Density-matrix bounds for H₂NO⁻ as the N–O bond stretches, (6e, 6o)

The model geometry is Cs, with these bond lengths in Å: N–O 1.37; each N–H 1.07. Angles: H1–N–H2 96°, H1–N–O 110°. From there N–O is set to r = 1.2, 1.37, 1.6, 2, 2.3, 2.7 and 3.4 Å, the pieces moving rigidly. At each point H is the Coulomb Hamiltonian of 6 electrons in the 6 natural orbitals of a ¹A′ CASSCF/cc-pVDZ solution, with 6 inner orbitals (5 a′, 1 a″) kept full. This finite model is defined by its integrals in double precision, and its lower bounds say nothing about the continuum.

Orbitals at 1.37 Å (Cs labels; main atomic weights):
1 (a′): σ(N–H); N 2p 53%, H 1s 37%
2 (a″): σ(N–H); N 2p 54%, H 1s 46%
3 (a′): σ(N–O); O 2p 50%, N 2p 41%
4 (a′): σ*(N–O); O 2p 36%, N 2s 22%, N 2p 19%
5 (a″): σ*(N–H); H 1s 51%, N 2p 40%
6 (a′): σ*(N–O, N–H); N 2p 40%, H 1s 37%

E(r) is H's lowest singlet eigenvalue, in millihartree (mEh) from −130.323 hartree. The correlation energy will mean its depth below the restricted Hartree–Fock solution of H that is reached from Φ, the closed-shell determinant of these orbitals with most weight in that state. How do the lower bounds hold up along this path, and do MP2 or coupled cluster fall below them?

Energy bounds are rounded outwards (lower ones down, upper ones up), and MP2, CCSD and CCSD(T) energies towards E. The bounds' gaps, and the percentages that follow, come from the printed numbers.

⟨H⟩ is linear in the one- and two-electron density matrices (the moments), so its minimum under conditions that every state obeys is a lower bound, here certified in interval arithmetic. The minimizing moments are called the optimum. With annihilators a, occupations n = a†a and their total N, ⟨B†B⟩ ≥ 0 for any linear combination B of monomials aa (D), a†a† (Q) or a†a (G). For aaa (T1) or a†aa (T2), the three-electron terms cancel in ⟨B†B + BB†⟩ ≥ 0. The moments are spin-invariant, and obey the sum rules ⟨X(N − 6)⟩ = ⟨XS_z⟩ = 0 for X = 1 or a†a.

Full CI gives the trial state Ψ (¹A′), which is numerically exact, so the gaps below are the lower bounds' own slack.
r | natural occupations | weight of Φ | correlation energy | E ≤
1.2 Å | 1.98 1.97 1.97 0.03 0.03 0.02 | 0.97 | 75.1 | −43.185
1.37 Å | 1.97 1.97 1.97 0.03 0.03 0.03 | 0.96 | 86.3 | −86.067
1.6 Å | 1.97 1.97 1.93 0.07 0.03 0.03 | 0.94 | 101 | −84.820
2 Å | 1.97 1.97 1.83 0.17 0.03 0.03 | 0.89 | 124 | −46.535
2.3 Å | 1.97 1.97 1.68 0.32 0.03 0.03 | 0.81 | 146 | −21.390
2.7 Å | 1.97 1.97 1.41 0.59 0.03 0.03 | 0.68 | 185 | −4.375
3.4 Å | 1.97 1.97 1.10 0.90 0.03 0.03 | 0.53 | 237 | 1.807

Lower bounds, with each gap as a share of the correlation energy:
r | DQ | DQG | DQG+T1 | DQG+T1+T2
1.2 Å | −290 (329%) | −47.03 (5.1%) | −44.112 (1.2%) | −43.332 (0.20%)
1.37 Å | −381 (342%) | −90.96 (5.7%) | −87.293 (1.4%) | −86.277 (0.24%)
1.6 Å | −418 (330%) | −90.46 (5.6%) | −86.432 (1.6%) | −85.093 (0.27%)
2 Å | −392 (279%) | −52.74 (5.0%) | −48.432 (1.5%) | −46.818 (0.23%)
2.3 Å | −362 (233%) | −27.62 (4.3%) | −22.957 (1.1%) | −21.634 (0.17%)
2.7 Å | −345 (184%) | −10.62 (3.4%) | −5.477 (0.60%) | −4.565 (0.10%)
3.4 Å | −344 (146%) | −4.43 (2.6%) | 1.148 (0.28%) | 1.699 (0.046%)
mean seconds | 0.02 | 0.04 | 0.08 | 0.4

Next is the DQG optimum, uncertified. An eigenvalue is the least value of a condition's mean square over B with coefficients of norm 1 (– if above −10⁻⁵).
r | DQG gap | largest difference from Ψ's occupations | T1 eigenvalue | T2 eigenvalue | gap closed by T1
1.2 Å | 3.845 | 0.0028 | −0.0027 | −0.0038 | 76%
1.37 Å | 4.893 | 0.0045 | −0.0040 | −0.0056 | 75%
1.6 Å | 5.64 | 0.0046 | −0.0050 | −0.0072 | 71%
2 Å | 6.205 | 0.0045 | −0.0060 | −0.0093 | 69%
2.3 Å | 6.23 | 0.0048 | −0.0067 | −0.011 | 75%
2.7 Å | 6.245 | 0.0050 | −0.0073 | −0.013 | 82%
3.4 Å | 6.237 | 0.0048 | −0.0083 | −0.016 | 89%

At 1.37 Å, Ψ has the leading weights |222000⟩ 0.957, |220200⟩ 0.0073, |202020⟩ 0.0063 (digits are occupations of that point's natural orbitals, in order). The DQG optimum violates T2, for example on orbitals 1 [σ(N–H)], 3 [σ(N–O)], 4 [σ*(N–O)] and 6 [σ*(N–O, N–H)]. Take B₁ = a†₆↓a₄↑a₁↑, B₂ = a†₆↓a₄↑a₃↑ and B₃ = a†₄↓a₄↑a₁↑ (braces are anticommutators).
rounded mean of | Ψ | DQG
{B₁†, B₁} = n₁↑n₄↑(1−n₆↓) + (1−n₁↑)(1−n₄↑)n₆↓ = n₆↓ + n₁↑n₄↑ − n₁↑n₆↓ − n₄↑n₆↓ | 0.0128 | 0.0110
{B₂†, B₂} = n₃↑n₄↑(1−n₆↓) + (1−n₃↑)(1−n₄↑)n₆↓ | 0.0059 | 0.0049
{B₃†, B₃} = n₁↑n₄↑(1−n₄↓) + (1−n₁↑)(1−n₄↑)n₄↓ | 0.0051 | 0.0047
{B₁†, B₂} = [n₄↑(1−n₆↓) − (1−n₄↑)n₆↓]a†₁↑a₃↑ = (n₄↑ − n₆↓)a†₁↑a₃↑ | 0.0059 | 0.0072
{B₁†, B₃} = −[n₁↑n₄↑ − (1−n₁↑)(1−n₄↑)]a†₄↓a₆↓ = (1 − n₁↑ − n₄↑)a†₄↓a₆↓ | 0.0055 | 0.0067
{B₂†, B₃} = −[n₄↑ + (1−n₄↑)]a†₃↑a†₄↓a₆↓a₁↑ = −a†₃↑a†₄↓a₆↓a₁↑ | 0.0016 | 0.0014
For B = B₁ − B₂ − B₃, the last column gives ⟨B†B + BB†⟩ = 0.0110 + 0.0049 + 0.0047 − 2×0.0072 − 2×0.0067 + 2×0.0014 = −0.0044, against 0.0042 in Ψ. Alone, this 3×3 block gives E ≥ −90.90, closing 1.2% of the gap.

That optimum also violates T1, for example on orbitals 2 [σ(N–H)], 5 [σ*(N–H)] and 6 [σ*(N–O, N–H)]. Take B₁ = a₆↓a₆↑a₂↑ and B₂ = a₅↓a₅↑a₂↑.
rounded mean of | Ψ | DQG
{B₁†, B₁} = n₂↑n₆↑n₆↓ + (1−n₂↑)(1−n₆↑)(1−n₆↓) = 1 − n₂↑ − n₆↑ − n₆↓ + n₂↑n₆↑ + n₂↑n₆↓ + n₆↑n₆↓ | 0.0137 | 0.0136
{B₂†, B₂} = n₂↑n₅↑n₅↓ + (1−n₂↑)(1−n₅↑)(1−n₅↓) | 0.0020 | 0.0002
{B₁†, B₂} = [n₂↑ + (1−n₂↑)]a†₆↑a†₆↓a₅↓a₅↑ = a†₆↑a†₆↓a₅↓a₅↑ | 0.0037 | 0.0045
In the last column the cross term's size exceeds the Cauchy–Schwarz limit √(0.0136×0.0002) = 0.0016. For B = B₁ − 2B₂, ⟨B†B + BB†⟩ = 0.0136 + 4×0.0002 − 4×0.0045 = −0.0036, against 0.0069 in Ψ. Alone, this 2×2 block gives E ≥ −90.92, closing 0.8% of the gap.

At 2.7 Å, where the DQG gap is largest in mEh, Ψ has the leading weights |222000⟩ 0.685, |220200⟩ 0.283, |112011⟩ 0.0078. The DQG optimum violates T1, for example on orbitals 1 [σ(N–H)], 3 [σ(N–O)], 4 [σ*(N–O)] and 6 [σ*(N–H)]. Take B₁ = a₆↑a₃↓a₃↑ and B₂ = a₄↑a₃↑a₁↓.
rounded mean of | Ψ | DQG
{B₁†, B₁} = n₃↑n₃↓n₆↑ + (1−n₃↑)(1−n₃↓)(1−n₆↑) = 1 − n₃↑ − n₃↓ − n₆↑ + n₃↑n₃↓ + n₃↑n₆↑ + n₃↓n₆↑ | 0.2968 | 0.2985
{B₂†, B₂} = n₁↓n₃↑n₄↑ + (1−n₁↓)(1−n₃↑)(1−n₄↑) | 0.0020 | 0.0005
{B₁†, B₂} = −[n₃↑ + (1−n₃↑)]a†₃↓a†₆↑a₄↑a₁↓ = −a†₃↓a†₆↑a₄↑a₁↓ | −0.0167 | −0.0318
In the last column the cross term's size exceeds the Cauchy–Schwarz limit √(0.2985×0.0005) = 0.0122. For B = B₁ + 6B₂, ⟨B†B + BB†⟩ = 0.2985 + 36×0.0005 − 12×0.0318 = −0.0651, against 0.1684 in Ψ. Alone, this 2×2 block gives E ≥ −10.18, closing 7.0% of the gap.

That optimum also violates T2, for example on orbitals 1 [σ(N–H)], 3 [σ(N–O)], 4 [σ*(N–O)] and 6 [σ*(N–H)]. Take B₁ = a†₃↓a₄↓a₁↑ and B₂ = a†₃↓a₆↓a₃↑.
rounded mean of | Ψ | DQG
{B₁†, B₁} = n₁↑(1−n₃↓)n₄↓ + (1−n₁↑)n₃↓(1−n₄↓) = n₃↓ − n₁↑n₃↓ + n₁↑n₄↓ − n₃↓n₄↓ | 0.297 | 0.297
{B₂†, B₂} = n₃↑(1−n₃↓)n₆↓ + (1−n₃↑)n₃↓(1−n₆↓) | 0.003 | 0.000
{B₁†, B₂} = [(1−n₃↓) + n₃↓]a†₁↑a†₄↓a₆↓a₃↑ = a†₁↑a†₄↓a₆↓a₃↑ | 0.017 | 0.032
In the last column B₂ has a mean square of about zero, which by Cauchy–Schwarz leaves no room for such a cross term. For B = B₁ − 6B₂, ⟨B†B + BB†⟩ = 0.297 + 36×0.000 − 12×0.032 = −0.087, against 0.201 in Ψ. Alone, this 2×2 block gives E ≥ −10.25, closing 5.9% of the gap.

At 3.4 Å, Ψ has the leading weights |222000⟩ 0.535, |220200⟩ 0.435, |112011⟩ 0.0062. The DQG optimum violates T1, for example on orbitals 1 [σ(N–H)], 3 [σ(N–O)], 4 [σ*(N–O)] and 6 [σ*(N–H)]. Take B₁ = a₄↓a₄↑a₁↑ and B₂ = a₆↓a₄↑a₃↑.
rounded mean of | Ψ | DQG
{B₁†, B₁} = n₁↑n₄↑n₄↓ + (1−n₁↑)(1−n₄↑)(1−n₄↓) = 1 − n₁↑ − n₄↑ − n₄↓ + n₁↑n₄↑ + n₁↑n₄↓ + n₄↑n₄↓ | 0.448 | 0.449
{B₂†, B₂} = n₃↑n₄↑n₆↓ + (1−n₃↑)(1−n₄↑)(1−n₆↓) | 0.002 | 0.000
{B₁†, B₂} = [n₄↑ + (1−n₄↑)]a†₁↑a†₄↓a₆↓a₃↑ = a†₁↑a†₄↓a₆↓a₃↑ | 0.020 | 0.040
In the last column B₂ has a mean square of about zero, which by Cauchy–Schwarz leaves no room for such a cross term. For B = B₁ − 8B₂, ⟨B†B + BB†⟩ = 0.449 + 64×0.000 − 16×0.040 = −0.191, against 0.256 in Ψ. Alone, this 2×2 block, the better of two tried, gives E ≥ −3.63, closing 13% of the gap.

MP2, CCSD (iterated from the CISD amplitudes) and CCSD(T) are floating-point values for the same H, on the restricted Hartree–Fock solution that Φ relaxes to. A value below a lower bound is marked with the first rung that shows it. Unmarked values lie above E.
r | HOMO–LUMO gap (hartree) | MP2 | CCSD | CCSD(T)
1.2 Å | 1.18 | −28.0 | −42.84 | −43.039
1.37 Å | 1.17 | −68.1 | −85.62 | −85.85
1.6 Å | 0.92 | −62.6 | −84.23 | −84.48
2 Å | 0.58 | −14.3 | −45.60 | −46.08
2.3 Å | 0.43 | 23.6 | −19.96 | −21.68 < DQG+T1+T2
2.7 Å | 0.30 | 62.1 | −2.62 | −11.0 < DQG
3.4 Å | 0.18 | 85.4 | 2.41 | −49.8 < DQG
CCSD(T) is below this H's exact energy at 2.3 Å, 2.7 Å and 3.4 Å, at 3.4 Å by at least 1.699 − (−49.8) = 51.499 mEh (22% of the correlation energy).

One point's lower bound and another's upper bound enclose E(3.4 Å) − E(1.37 Å), which the trial energies put at 87.874.
conditions | at least | at most | width over that
DQG | −4.43 − (−86.067) = 81.637 | 1.807 − (−90.96) = 92.767 | 13%
DQG+T1 | 1.148 − (−86.067) = 87.215 | 1.807 − (−87.293) = 89.1 | 2.1%
DQG+T1+T2 | 1.699 − (−86.067) = 87.766 | 1.807 − (−86.277) = 88.084 | 0.36%
DQG+T1+T2 proves that 1.37 Å is the lowest of these points in this orbital space, whereas DQG+T1 cannot rule out 1.6 Å.